A ferromagnet with one antiferromagnetic bond on a graph of seven sites and twelve bonds

For spins ½, Dᵢⱼ = 1/4 − Sᵢ·Sⱼ projects a pair on its singlet. Up to which K is the polarized state, of energy 0, a ground state?
  (a) H = D₁₂ + D₁₃ + D₂₄ + 4D₃₅ + 4D₃₆ + 4D₃₇ + 4D₄₅ + 4D₄₆ + 4D₄₇ + 3D₅₇ + 3D₆₇ − K·D₅₆
  (b) H = D₁₂ + D₁₃ + 4D₃₅ + 4D₃₆ + 4D₃₇ + 4D₄₅ + 4D₄₆ + 4D₄₇ + D₅₆ + D₅₇ + D₆₇ − K·D₂₄
  (c) H = 2D₁₂ + 4D₂₄ + 2D₃₅ + 2D₃₆ + 4D₃₇ + D₄₅ + D₄₆ + D₄₇ + 4D₅₆ + D₅₇ + D₆₇ − K·D₁₃

Bounds are rounded outwards (lower ones down, upper ones up).

(a) By the octopus inequality of Caputo, Liggett and Richthammer, a star of positive couplings obeys Σᵢ JᵢDₖᵢ ≥ Σ JᵢJⱼDᵢⱼ/ΣJ, summed over the pairs of its ends, just as a star of conductances equals a mesh. Remove sites 1, 2, 3, 4 and 7 in turn:
  D₁₂ + D₁₃ ≥ (1/2)D₂₃
  (1/2)D₂₃ + D₂₄ ≥ (1/3)D₃₄
  (1/3)D₃₄ + 4D₃₅ + 4D₃₆ + 4D₃₇ ≥ (4/37)D₄₅ + (4/37)D₄₆ + (4/37)D₄₇ + (48/37)D₅₆ + (48/37)D₅₇ + (48/37)D₆₇, making (152/37)D₄₅, (152/37)D₄₆, (152/37)D₄₇, (159/37)D₅₇ and (159/37)D₆₇
  (152/37)D₄₅ + (152/37)D₄₆ + (152/37)D₄₇ ≥ (152/111)D₅₆ + (152/111)D₅₇ + (152/111)D₆₇, making (8/3)D₅₆, (17/3)D₅₇ and (17/3)D₆₇
  (17/3)D₅₇ + (17/3)D₆₇ ≥ (17/6)D₅₆, making (11/2)D₅₆
So H ≥ (11/2 − K)D₅₆, whatever the number of flipped spins.

One flipped spin with amplitudes cᵢ has 2⟨ψ|Dᵢⱼ|ψ⟩ = (cᵢ − cⱼ)². Take the network's voltages, in reverse order: c₅ = 2, c₆ = 0,
  c₇ = (c₅ + c₆)/2 = 1
  c₄ = (c₅ + c₆ + c₇)/3 = 1
  c₃ = (12c₅ + 12c₆ + 12c₇ + c₄)/37 = 1
  c₂ = (2c₄ + c₃)/3 = 1
  c₁ = (c₂ + c₃)/2 = 1
Then 2⟨ψ|H|ψ⟩ = 4·1² + 4·1² + 4·1² + 4·1² + 3·1² + 3·1² − 2²K = 22 − 4K. The threshold is exactly K = 11/2 = 5.5.

Subtracting the mean of c leaves this unchanged, and makes the squared norm 9 − 7²/7 = 2. At K = 6, then, the ground-state energy is at least 11/2 − 6 = −1/2 = −0.5 and at most (22 − 24)/(2·2) = −1/2 = −0.5. Numerically (uncertified) it is −0.500.

(b) Remove sites 1, 3, 5, 6 and 7 in turn:
  D₁₂ + D₁₃ ≥ (1/2)D₂₃
  (1/2)D₂₃ + 4D₃₅ + 4D₃₆ + 4D₃₇ ≥ (4/25)D₂₅ + (4/25)D₂₆ + (4/25)D₂₇ + (32/25)D₅₆ + (32/25)D₅₇ + (32/25)D₆₇, making (57/25)D₅₆, (57/25)D₅₇ and (57/25)D₆₇
  (4/25)D₂₅ + 4D₄₅ + (57/25)D₅₆ + (57/25)D₅₇ ≥ (8/109)D₂₄ + (114/2725)D₂₆ + (114/2725)D₂₇ + (114/109)D₄₆ + (114/109)D₄₇ + (3249/5450)D₆₇, making (22/109)D₂₆, (22/109)D₂₇, (550/109)D₄₆, (550/109)D₄₇ and (627/218)D₆₇
  (22/109)D₂₆ + (550/109)D₄₆ + (627/218)D₆₇ ≥ (2200/17549)D₂₄ + (1254/17549)D₂₇ + (31350/17549)D₄₇, making (32/161)D₂₄, (44/161)D₂₇ and (1100/161)D₄₇
  (44/161)D₂₇ + (1100/161)D₄₇ ≥ (550/2093)D₂₄, making (6/13)D₂₄
So H ≥ (6/13 − K)D₂₄.

The voltages are c₂ = 26, c₄ = 0,
  c₇ = (25c₄ + c₂)/26 = 1
  c₆ = (100c₄ + 57c₇ + 4c₂)/161 = 1
  c₅ = (100c₄ + 57c₆ + 57c₇ + 4c₂)/218 = 1
  c₃ = (8c₅ + 8c₆ + 8c₇ + c₂)/25 = 2
  c₁ = (c₂ + c₃)/2 = 14
Then 2⟨ψ|H|ψ⟩ = 12² + 12² + 4·1² + 4·1² + 4·1² + 4·1² + 4·1² + 4·1² − 26²K = 312 − 676K. The threshold is exactly K = 6/13 ≈ 0.4615.

The squared norm becomes 879 − 45²/7 = 4128/7. At K = 1, then, the ground-state energy is at least 6/13 − 1 = −7/13 ≥ −0.5385 and at most (312 − 676)/(2·(4128/7)) = −637/2064 ≤ −0.3086. Numerically it is −0.324.

(c) Remove sites 2, 4, 5, 6 and 7 in turn:
  2D₁₂ + 4D₂₄ ≥ (4/3)D₁₄
  (4/3)D₁₄ + D₄₅ + D₄₆ + D₄₇ ≥ (4/13)D₁₅ + (4/13)D₁₆ + (4/13)D₁₇ + (3/13)D₅₆ + (3/13)D₅₇ + (3/13)D₆₇, making (55/13)D₅₆, (16/13)D₅₇ and (16/13)D₆₇
  (4/13)D₁₅ + 2D₃₅ + (55/13)D₅₆ + (16/13)D₅₇ ≥ (8/101)D₁₃ + (220/1313)D₁₆ + (64/1313)D₁₇ + (110/101)D₃₆ + (32/101)D₃₇ + (880/1313)D₆₇, making (48/101)D₁₆, (36/101)D₁₇, (312/101)D₃₆, (436/101)D₃₇ and (192/101)D₆₇
  (48/101)D₁₆ + (312/101)D₃₆ + (192/101)D₆₇ ≥ (624/2323)D₁₃ + (384/2323)D₁₇ + (2496/2323)D₃₇, making (8/23)D₁₃, (12/23)D₁₇ and (124/23)D₃₇
  (12/23)D₁₇ + (124/23)D₃₇ ≥ (186/391)D₁₃, making (14/17)D₁₃
So H ≥ (14/17 − K)D₁₃.

The voltages are c₁ = 34, c₃ = 0,
  c₇ = (31c₃ + 3c₁)/34 = 3
  c₆ = (13c₃ + 8c₇ + 2c₁)/23 = 4
  c₅ = (26c₃ + 55c₆ + 16c₇ + 4c₁)/101 = 4
  c₄ = (3c₅ + 3c₆ + 3c₇ + 4c₁)/13 = 13
  c₂ = (c₁ + 2c₄)/3 = 20
Then 2⟨ψ|H|ψ⟩ = 2·14² + 4·7² + 2·4² + 2·4² + 4·3² + 9² + 9² + 10² + 1² + 1² − 34²K = 952 − 1156K. The threshold is exactly K = 14/17 ≈ 0.8235.

The squared norm becomes 1766 − 78²/7 = 6278/7. At K = 1, then, the ground-state energy is at least 14/17 − 1 = −3/17 ≥ −0.1765 and at most (952 − 1156)/(2·(6278/7)) = −357/3139 ≤ −0.1137. Numerically it is −0.115.